Relaxation rate of a birth–death process with inflow

A count n = 0, 1, 2, … rises by one at rate b(n) = 4 (inflow) and falls by one at rate d(n) = 0.25n(n − 1) + n²/(n² + 25) (pairwise competition + sigmoidal predation). Bound the generator's gap Δ, with no cut-off on n.

Bounds are rounded outwards (lower ones down, upper ones up), and the constant B in Hardy's inequality is rounded up. Percentages come from the printed bounds.

For any observable f, the differences f(n+1) − f(n) decay under a tridiagonal matrix whose row n is −d(n), a(n) = b(n) + d(n+1), −b(n+1). Constants drop out, so its lowest level is Δ. A positive trial vector with successive ratios v(n) gives Chen's Barta-type bound Δ ≥ inf κ(n), κ = a(n) − d(n)/v(n−1) − b(n+1)v(n).
With v = 1, κ = (n⁵ + 2n⁴ + 51n³ + 50n² + 750n + 50)/[2(n² + 25)(n² + 2n + 26)], and runs 1/26, 0.599, 1.13, 1.63, 173/82, 158/61, …. Its least value is at n = 0, so Δ ≥ 1/26.

From π(n+1)/π(n) = b(n)/d(n+1), the equilibrium π runs 0.00016, 0.017, 0.106, 0.239, 0.282, 0.205, 0.102, 0.036, 0.0099, 0.0021, …, with median 4. Hardy's inequality gives Δ ≥ 1/(4B), where B is the largest product of a tail's probability and the resistance Σ1/(πb) between it and the median. From the unrounded π, the largest on each side are 0.1226 × 3.412 for n ≤ 2 and 0.1503 × 2.103 for n ≥ 6. So Δ ≥ 1/(4 × 0.419) ≥ 0.596.

To force κ ≥ x, take p(n) = b(n+1)v(n) from the pivots p(n) = a(n) − x − b(n)d(n)/p(n−1):
n | b | d | a | p at x = 1.89, rounded down | at 1.91, up
0 | 4 | 0 | 105/26 | 2.14 | 2.13
1 | 4 | 1/26 | 269/58 | 2.67 | 2.66
2 | 4 | 37/58 | 98/17 | 2.91 | 2.9
3 | 4 | 30/17 | 303/41 | 3.07 | 3.05
4 | 4 | 139/41 | 9.5 | 3.19 | 3.15
5 | 4 | 5.5 | 1475/122 | 3.3 | 3.2
6 | 4 | 987/122 | 561/37 | 3.46 | 3.14
7 | 4 | 413/37 | 1666/89 | 3.92 | 2.59
8 | 4 | 1310/89 | 2413/106 | 5.85 | −1.87
9 | 4 | 1989/106 | 27.3 | – | –
As p(8) ≥ b(9), continue with v = 1. Then κ(9 + j) − 1.89 ≥ (50j⁵ + 2161j⁴ + 39468j³ + 372751j² + 1808070j + 3505750)/[100(j² + 18j + 106)(j² + 20j + 125)] ≥ 0, so Δ ≥ 1.89. The pivot −1.87 shows that a finite block has a level at or below 1.91, so Δ ≤ 1.91.

The same two tests, with x optimized:
pivots kept | tail v | Δ ≥ | Δ ≤ | width over the best upper bound | seconds
2 | 1 | 0.593 | 3.85 | 171% | 0.2
3 | 1 | 1.04 | 3.36 | 122% | 0.2
5 | 1 | 1.66 | 2.36 | 37% | 0.2
7 | 1 | 1.875 | 1.970 | 5.0% | 0.2
9 | 1 | 1.89899 | 1.9040 | 0.26% | 0.2
10 | 1 | 1.89977 | 1.90059 | 0.043% | 0.2
12 | 1 | 1.89990 | 1.89992 | 0.0011% | 0.2

So 1.89990 ≤ Δ ≤ 1.89992, a width of 0.0011% of the upper bound. Hardy reaches 31% of that bound, and v = 1 reaches 2.0%. The test function n has ⟨b⟩/Var n ≈ 4.00/1.98, about 1.06 times that bound (uncertified).